From DQ towards DQG, one inequality at a time: MgH₃⁻ with Mg–H1 at 2.6 Å, (6e, 7o)

The model geometry is planar D3h, with these bond lengths in Å: each Mg–H 1.81. From there Mg–H1 is set to 2.6 Å, the pieces moving rigidly. H is the Coulomb Hamiltonian of 6 electrons in the 7 natural orbitals of a ¹A₁ CASSCF/def2-SVP solution, with 5 inner orbitals (3 a₁, 1 b₁, 1 b₂) kept full. This finite model is defined by its integrals in double precision, and its lower bounds say nothing about the continuum.

Orbitals (C2v labels; main atomic weights; outer means beyond the valence shells):
1 (a₁): σ(Mg–H2, Mg–H3); H2/H3 1s 60%, Mg 3s 38%
2 (b₂): σ(Mg–H2, Mg–H3); H2/H3 1s 87%, Mg 3p 12%
3 (a₁): σ(Mg–H1); H1 1s 75%, Mg 3p 11%
4 (a₁): σ*(Mg–H1); Mg 3s 37%, H1 1s 23%, Mg 3p 19%
5 (a₁): σ*(Mg–H2, Mg–H3); Mg 3p 51%, H2/H3 1s 20%, non-valence 13%
6 (b₂): on Mg; Mg 3p 74%, H2/H3 1s 12%, non-valence 14%
7 (b₁): partly outer

The determinant Φ with occupations |2220000⟩ lies at −201.2014 hartree. E is H's lowest singlet eigenvalue, in millihartree (mEh) from there, and −E will be called the correlation energy. Starting from the DQ lower bound, how much does each short violated inequality of type G buy?

Energy bounds are rounded outwards (lower ones down, upper ones up). The gaps and percentages that follow come from the printed numbers.

⟨H⟩ is linear in the one- and two-electron density matrices (the moments), so its minimum under conditions that every state obeys is a lower bound, here certified in interval arithmetic. The minimizing moments are called the optimum. With annihilators a, occupations n = a†a and their total N, ⟨B†B⟩ ≥ 0 for any linear combination B of monomials aa (D), a†a† (Q) or a†a (G). The moments are spin-invariant, and obey the sum rules ⟨X(N − 6)⟩ = ⟨XS_z⟩ = 0 for X = 1 or a†a.

Full CI (152 ¹A₁ functions) gives a state Ψ with the leading weights |2220000⟩ 0.942, |2202000⟩ 0.026, |1120110⟩ 0.0079, |1121010⟩ 0.0036, |2201100⟩ 0.0034, |2020200⟩ 0.0030 and occupations 1.976, 1.968, 1.938, 0.067, 0.028, 0.022, 0.002. Ψ proves E ≤ −52.874 and is numerically exact, so a lower bound's gap to that is its own slack. DQ gives E ≥ −69.80, a gap of 32% of the correlation energy, and DQG gives E ≥ −53.811 (1.8%, in 0.06 s). Each step below finds a few monomials that expose a violation in the last optimum, imposes the condition on all their combinations (a small block of its matrix), and minimizes again. Progress is given as a share of the way from DQ to DQG. Moments are uncertified, and those of the DQ optimum include the occupations 1.973, 1.968, 1.953, 0.048, 0.027, 0.022, 0.009.

Step 1. The optimum violates G on orbitals 1, 2 [σ(Mg–H2, Mg–H3)]. Take B₁ = a†₂↑a₁↓ and B₂ = a†₁↑a₂↓.
rounded mean of | Ψ | DQ
B₁†B₁ = n₁↓(1−n₂↑) = n₁↓ − n₁↓n₂↑ | 0.010 | −0.001
B₂†B₂ = (1−n₁↑)n₂↓ = n₂↓ − n₁↑n₂↓ | 0.006 | −0.003
B₁†B₂ = a†₁↓a₂↑a†₁↑a₂↓ = −a†₁↑a†₁↓a₂↓a₂↑ | −0.007 | −0.015
The last column's −0.003 for B₂ is already impossible, and the cross term makes it worse. For B = B₁ + B₂, ⟨B†B⟩ = −0.001 − 0.003 − 2×0.015 = −0.034, against 0.002 in Ψ. Then E ≥ −66.79, up by 3.01, and 19% of the way.

Step 2. The optimum violates G on orbital 3 [σ(Mg–H1)]. For B = a†₃↑a₃↓, B†B = (1−n₃↑)n₃↓ = n₃↓ − n₃↑n₃↓ has the mean 0.001 in Ψ, but −0.010 in that optimum. Then E ≥ −65.25, up by 1.54, and 28% of the way.

Step 3. The optimum violates G on orbitals 1, 2 [σ(Mg–H2, Mg–H3)], 3 [σ(Mg–H1)], 4 [σ*(Mg–H1)], 5 [σ*(Mg–H2, Mg–H3)] and 6 [on Mg]. Take B₁ = a†₅↑a₃↑, B₂ = a†₂↑a₆↑ and B₃ = a†₁↑a₄↑.
rounded mean of | Ψ | after step 2
B₁†B₁ = n₃↑(1−n₅↑) = n₃↑ − n₃↑n₅↑ | 0.958 | 0.965
B₂†B₂ = (1−n₂↑)n₆↑ = n₆↑ − n₂↑n₆↑ | 0.006 | 0.008
B₃†B₃ = (1−n₁↑)n₄↑ = n₄↑ − n₁↑n₄↑ | 0.003 | 0.007
B₁†B₂ = a†₃↑a₅↑a†₂↑a₆↑ = −a†₂↑a†₃↑a₆↑a₅↑ | −0.002 | −0.093
B₁†B₃ = a†₃↑a₅↑a†₁↑a₄↑ = a†₁↑a†₃↑a₅↑a₄↑ | −0.002 | −0.091
B₂†B₃ = a†₆↑a₂↑a†₁↑a₄↑ = −a†₁↑a†₆↑a₄↑a₂↑ | −0.003 | −0.007
For B = B₁ + 4B₂ + 4B₃, the last column gives ⟨B†B⟩ = 0.965 + 16×0.008 + 16×0.007 − 8×0.093 − 8×0.091 − 32×0.007 = −0.491, against 0.974 in Ψ. Then E ≥ −64.54, up by 0.71, and 33% of the way.

Step 4. The optimum violates G on orbitals 5 [σ*(Mg–H2, Mg–H3)] and 6 [on Mg]. Take B₁ = a†₆↑a₅↓ and B₂ = a†₅↑a₆↓.
rounded mean of | Ψ | after step 3
B₁†B₁ = n₅↓(1−n₆↑) = n₅↓ − n₅↓n₆↑ | 0.009 | 0.003
B₂†B₂ = (1−n₅↑)n₆↓ = n₆↓ − n₅↑n₆↓ | 0.006 | −0.001
B₁†B₂ = a†₅↓a₆↑a†₅↑a₆↓ = −a†₅↑a†₅↓a₆↓a₆↑ | −0.005 | −0.008
The last column's −0.001 for B₂ is already impossible, and the cross term makes it worse. For B = B₁ + B₂, ⟨B†B⟩ = 0.003 − 0.001 − 2×0.008 = −0.014, against 0.005 in Ψ. Then E ≥ −64.08, up by 0.46, and 36% of the way.

Step 5. The optimum violates G on orbitals 4 [σ*(Mg–H1)] and 5 [σ*(Mg–H2, Mg–H3)]. Take B₁ = a†₄↑a₅↓ and B₂ = a†₄↑a₄↓.
rounded mean of | Ψ | after step 4
B₁†B₁ = (1−n₄↑)n₅↓ = n₅↓ − n₄↑n₅↓ | 0.010 | 0.002
B₂†B₂ = (1−n₄↑)n₄↓ = n₄↓ − n₄↑n₄↓ | 0.006 | 0.000
B₁†B₂ = (1 − n₄↑)a†₅↓a₄↓ | 0.006 | 0.006
In the last column B₂ has a mean square of about zero, which by Cauchy–Schwarz leaves no room for such a cross term. For B = B₁ − B₂, ⟨B†B⟩ = 0.002 + 0.000 − 2×0.006 = −0.010, against 0.004 in Ψ. Then E ≥ −63.66, up by 0.42, and 38% of the way.

Step 6. The optimum violates G on orbitals 3 [σ(Mg–H1)], 4 [σ*(Mg–H1)] and 7 [partly outer]. Take B₁ = a†₃↑a₇↑ and B₂ = a†₄↑a₇↑.
rounded mean of | Ψ | after step 5
B₁†B₁ = (1−n₃↑)n₇↑ = n₇↑ − n₃↑n₇↑ | 0.000 | 0.001
B₂†B₂ = (1−n₄↑)n₇↑ = n₇↑ − n₄↑n₇↑ | 0.001 | 0.000
B₁†B₂ = −n₇↑a†₄↑a₃↑ | 0.000 | 0.005
In the last column B₂ has a mean square of about zero, which by Cauchy–Schwarz leaves no room for such a cross term. For B = B₁ − B₂, ⟨B†B⟩ = 0.001 + 0.000 − 2×0.005 = −0.009, against 0.001 in Ψ. Then E ≥ −63.55, up by 0.11, and 39% of the way.

Step 7. The optimum violates G on orbitals 2 [σ(Mg–H2, Mg–H3)], 3 [σ(Mg–H1)], 5 [σ*(Mg–H2, Mg–H3)] and 6 [on Mg]. Take B₁ = a†₆↑a₃↑, B₂ = a†₂↑a₅↑ and B₃ = a†₂↓a₅↓.
rounded mean of | Ψ | after step 6
B₁†B₁ = n₃↑(1−n₆↑) = n₃↑ − n₃↑n₆↑ | 0.959 | 0.966
B₂†B₂ = (1−n₂↑)n₅↑ = n₅↑ − n₂↑n₅↑ | 0.007 | 0.004
B₃†B₃ = (1−n₂↓)n₅↓ = n₅↓ − n₂↓n₅↓ | 0.007 | 0.004
B₁†B₂ = a†₃↑a₆↑a†₂↑a₅↑ = a†₂↑a†₃↑a₆↑a₅↑ | 0.002 | 0.057
B₁†B₃ = a†₃↑a₆↑a†₂↓a₅↓ = a†₂↓a†₃↑a₆↑a₅↓ | 0.013 | 0.055
B₂†B₃ = a†₅↑a₂↑a†₂↓a₅↓ = −a†₂↓a†₅↑a₅↓a₂↑ | 0.000 | −0.006
For B = B₁ − 6B₂ − 6B₃, the last column gives ⟨B†B⟩ = 0.966 + 36×0.004 + 36×0.004 − 12×0.057 − 12×0.055 − 72×0.006 = −0.522, against 1.283 in Ψ. Then E ≥ −63.42, up by 0.13, and 40% of the way.

Step 8. The optimum violates G on orbital 7 [partly outer]. For B = a†₇↑a₇↓, B†B = (1−n₇↑)n₇↓ = n₇↓ − n₇↑n₇↓ has the rounded mean 0.000 in Ψ, but −0.003 in that optimum. Then E ≥ −63.26, up by 0.16, and 41% of the way.

Step 9. The optimum violates G on orbital 2 [σ(Mg–H2, Mg–H3)]. For B = a†₂↑a₂↓, B†B = (1−n₂↑)n₂↓ = n₂↓ − n₂↑n₂↓ has the mean 0.006 in Ψ, but −0.003 in that optimum. Then E ≥ −63.14, up by 0.12, and 42% of the way.

Step 10. The optimum violates G on orbitals 1, 2 [σ(Mg–H2, Mg–H3)]. Take B₁ = a†₂↑a₂↓ and B₂ = a†₁↑a₁↓.
rounded mean of | Ψ | after step 9
B₁†B₁ = (1−n₂↑)n₂↓ = n₂↓ − n₂↑n₂↓ | 0.006 | 0.000
B₂†B₂ = (1−n₁↑)n₁↓ = n₁↓ − n₁↑n₁↓ | 0.006 | 0.000
B₁†B₂ = a†₂↓a₂↑a†₁↑a₁↓ = a†₁↑a†₂↓a₂↑a₁↓ | −0.006 | −0.006
In the last column B₁ has a mean square of about zero, which by Cauchy–Schwarz leaves no room for such a cross term. For B = B₁ + B₂, ⟨B†B⟩ = 0.000 + 0.000 − 2×0.006 = −0.012, against 0.000 in Ψ. Then E ≥ −62.42, up by 0.72, and 46% of the way.

Some later steps, taken in the same way:
step | type | the block's lowest eigenvalue | E ≥ | of the way | gap over −E
15 | G | −0.0022 | −61.93 | 49% | 17%
20 | G | −0.0018 | −61.05 | 55% | 15%
30 | G | −0.0013 | −60.34 | 59% | 14%
40 | G | −0.00061 | −60.12 | 61% | 14%

At step 10, withdrawing the block of step 1, 2, 3, 4, 5, 6, 7, 8, 9 or 10 would cost 2.58, 0.05, 0.21, 0.38, 0.16, 0.09, 0.02, 0.22, under 0.01 or 0.72 mEh. After step 40, the whole matrix still has an eigenvalue of −0.034 in G.